Ising model on the edge-centred cubic lattice, with J₁, J₃ and h

The infinite edge-centred cubic lattice consists of the integer points (x, y, z) with no odd coordinate (type A) or one (type B), with metric R² = x² + y² + z². Each site has a spin σ = ±1, and H = Σ J σᵢσⱼ − Σ h σᵢ, counting each pair once, with couplings labelled by symmetry class.

class | R² | example | pairs per site
1 | 1 | (0,0,0) to (1,0,0), A–B | 3/2
3 | 4 | (0,1,0) to (2,1,0), B–B, no site at its midpoint | 3/2

Bound the ground-state energy per site, E₀, for (J₁, J₃, h) = (3, 2, 1), (−3, 2, 1), (5, 1, 1) and (−4, 1, 1).

With spatial averages M = ⟨σ⟩ and C = ⟨σᵢσⱼ⟩, the energy per site is E = (3/2)J₁C₁ + (3/2)J₃C₃ − (1/4)hM_A − (3/4)hM_B. An inequality that holds in every state of a small cluster can be averaged over all the cluster's symmetry images. That makes it a linear constraint on these moments in any configuration, periodic or not. Below, a, b, c, … are the values on a cluster's sites, in order, and brackets give the classes of their pairs. Each step adds a constraint that the last optimum violates, and minimizes E again. The steps were picked from a wider search, with the final certificate known.

For (3, 2, 1), E = −(1/4)M_A − (3/4)M_B + (9/2)C₁ + 3C₃. Term by term, E ≥ −17/2 at the moments (M_A, M_B, C₁, C₃) = (1, 1, −1, −1).
On the pair a (0,1,0), b (2,1,0) [types BB; in class 3], L₁ = ⟨(1−a)(1−b)⟩ = 1 − 2M_B + C₃ ≥ 0. It was −2 at the last optimum; now linear programming gives E ≥ −31/4 at (1, 0, −1, −1).
On (0,0,0), (1,0,0) [types AB; in class 1], L₂ = ⟨(1−a)(1−b)⟩ = 1 − M_A − M_B + C₁ ≥ 0. It was −1; now E ≥ −15/2 at (0, 0, −1, −1).
On the 5-site cluster a (2,0,0), b (1,0,0), c (0,0,0), d (0,1,0), e (2,1,0) [types ABABB; ab, bc, cd, ea in class 1; de in 3], one of a ≠ b, b ≠ c, c ≠ d, d ≠ e, e ≠ a must fail. Their failure rates obey 4(1 + C₁)/2 + (1 + C₃)/2 ≥ 1, or L₃ = 3 + 4C₁ + C₃ ≥ 0. It was −2; now E ≥ −43/8 at (1/2, 0, −1/2, −1).
The certificate is E + 43/8 = (1/4)L₁ + (1/4)L₂ + (17/16)L₃ + (27/16)(1 + C₃), in which no term is negative. From above, a search of periodic cells suggests σ = −1 only at (0,0,0), (2,1,0), (1,2,0), (2,0,1), (0,2,1), (1,0,2), (0,1,2), with periods (2,2,2), (2,−2,2), (−2,2,2) (16-site cell). Per cell 18 of 24 and 24 of 24 pairs are antiparallel, which matches the optimum, so E₀ = −43/8.
Relative to the ordering energy (a uniformly random configuration’s energy minus this one’s), 43/8, the gap went 58%, 44%, 40%, 0, and dropping one constraint reopens it to 9.3% (L₁), 2.3% (L₂) or 40% (L₃). As M_B = −(1/2)L₁ + (1/2)(1 + C₃), any configuration within ε of E₀ has −2ε ≤ M_B ≤ (8/27)ε.

For (−3, 2, 1), E = −(1/4)M_A − (3/4)M_B − (9/2)C₁ + 3C₃. With L₁ to L₃, E ≥ −31/4 at (1, 0, 1, −1).
On the sites of L₂, L₄ = ⟨(1−a)(1+b)⟩ = 1 − M_A + M_B − C₁ ≥ 0. It was −1; now E ≥ −15/2 at (0, 0, 1, −1).
On the sites of L₃, one of a = b, b = c, c = d, d ≠ e, e = a must fail. Their failure rates obey 4(1 − C₁)/2 + (1 + C₃)/2 ≥ 1, or L₅ = 3 − 4C₁ + C₃ ≥ 0. It was −2; now E ≥ −43/8 at (1/2, 0, 1/2, −1).
The certificate is E + 43/8 = (1/2)L₁ + (1/4)L₄ + (17/16)L₅ + (23/16)(1 + C₃). Take σ = −1 only at (0,0,0), (1,0,0), (3,0,0), (0,1,0), (0,3,0), (0,0,1), (0,0,3), with periods (2,2,2), (2,−2,2), (−2,2,2) (16-site cell). Per cell 6 of 24 and 24 of 24 pairs are antiparallel, which matches the optimum, so E₀ = −43/8.
Relative to the ordering energy, 43/8, the gap went 44%, 40%, 0, and dropping one constraint reopens it to 14% (L₁), 2.3% (L₄) or 40% (L₅). For general couplings the multipliers are h/2 on L₁, h/4 on L₄, (−6J₁ − h)/16 on L₅ and (6J₁ + 24J₃ − 7h)/16 on (1 + C₃). Varying h alone, the proof holds for 0 ≤ h ≤ 30/7. Above 30/7 the structure is beaten by σ = +1 everywhere, with moments (1, 1, 1, 1).

For (5, 1, 1), E = −(1/4)M_A − (3/4)M_B + (15/2)C₁ + (3/2)C₃. With L₁ to L₅, E ≥ −13/2 at (−1, 1, −1, 1).
The certificate is E + 13/2 = (1/4)L₁ + (1/4)L₂ + (5/4)L₃ + (9/4)(1 + C₁). Take σ = −1 on type A and σ = +1 on type B. Per cell 6 of 6 and 0 of 6 pairs are antiparallel, which matches the optimum, so E₀ = −13/2.
Relative to the ordering energy, 13/2, dropping one constraint reopens the gap to 7.7% (L₂) or 38% (L₃). Dropping just L₁ costs nothing. For general couplings the multipliers are h/4 on L₁, h/4 on L₂, (6J₃ − h)/4 on L₃ and (6J₁ − 24J₃ + 3h)/4 on (1 + C₁). Varying h alone, the proof holds for 0 ≤ h ≤ 6.

For (−4, 1, 1), E = −(1/4)M_A − (3/4)M_B − 6C₁ + (3/2)C₃. With L₁ to L₅, E ≥ −11/2 at (1, 1, 1, 1).
The certificate is E + 11/2 = (3/8)L₁ + (9/8)L₅ + (1/4)(1 − M_A) + (3/2)(1 − C₁). Take σ = +1 everywhere. Per cell 0 of 6 and 0 of 6 pairs are antiparallel, which matches the optimum, so E₀ = −11/2.
Relative to the ordering energy, 11/2, dropping one constraint reopens the gap to 36% (L₅). Dropping just L₁ costs nothing. As M_B = 1 − (1/2)L₁ + (1/2)L₅ − 2(1 − C₁), and M_B ≤ 1 always, any configuration within ε of E₀ has 1 − (4/3)ε ≤ M_B ≤ 1.

The searches whose results were kept took 0.01 s, with candidate clusters and inequalities already listed.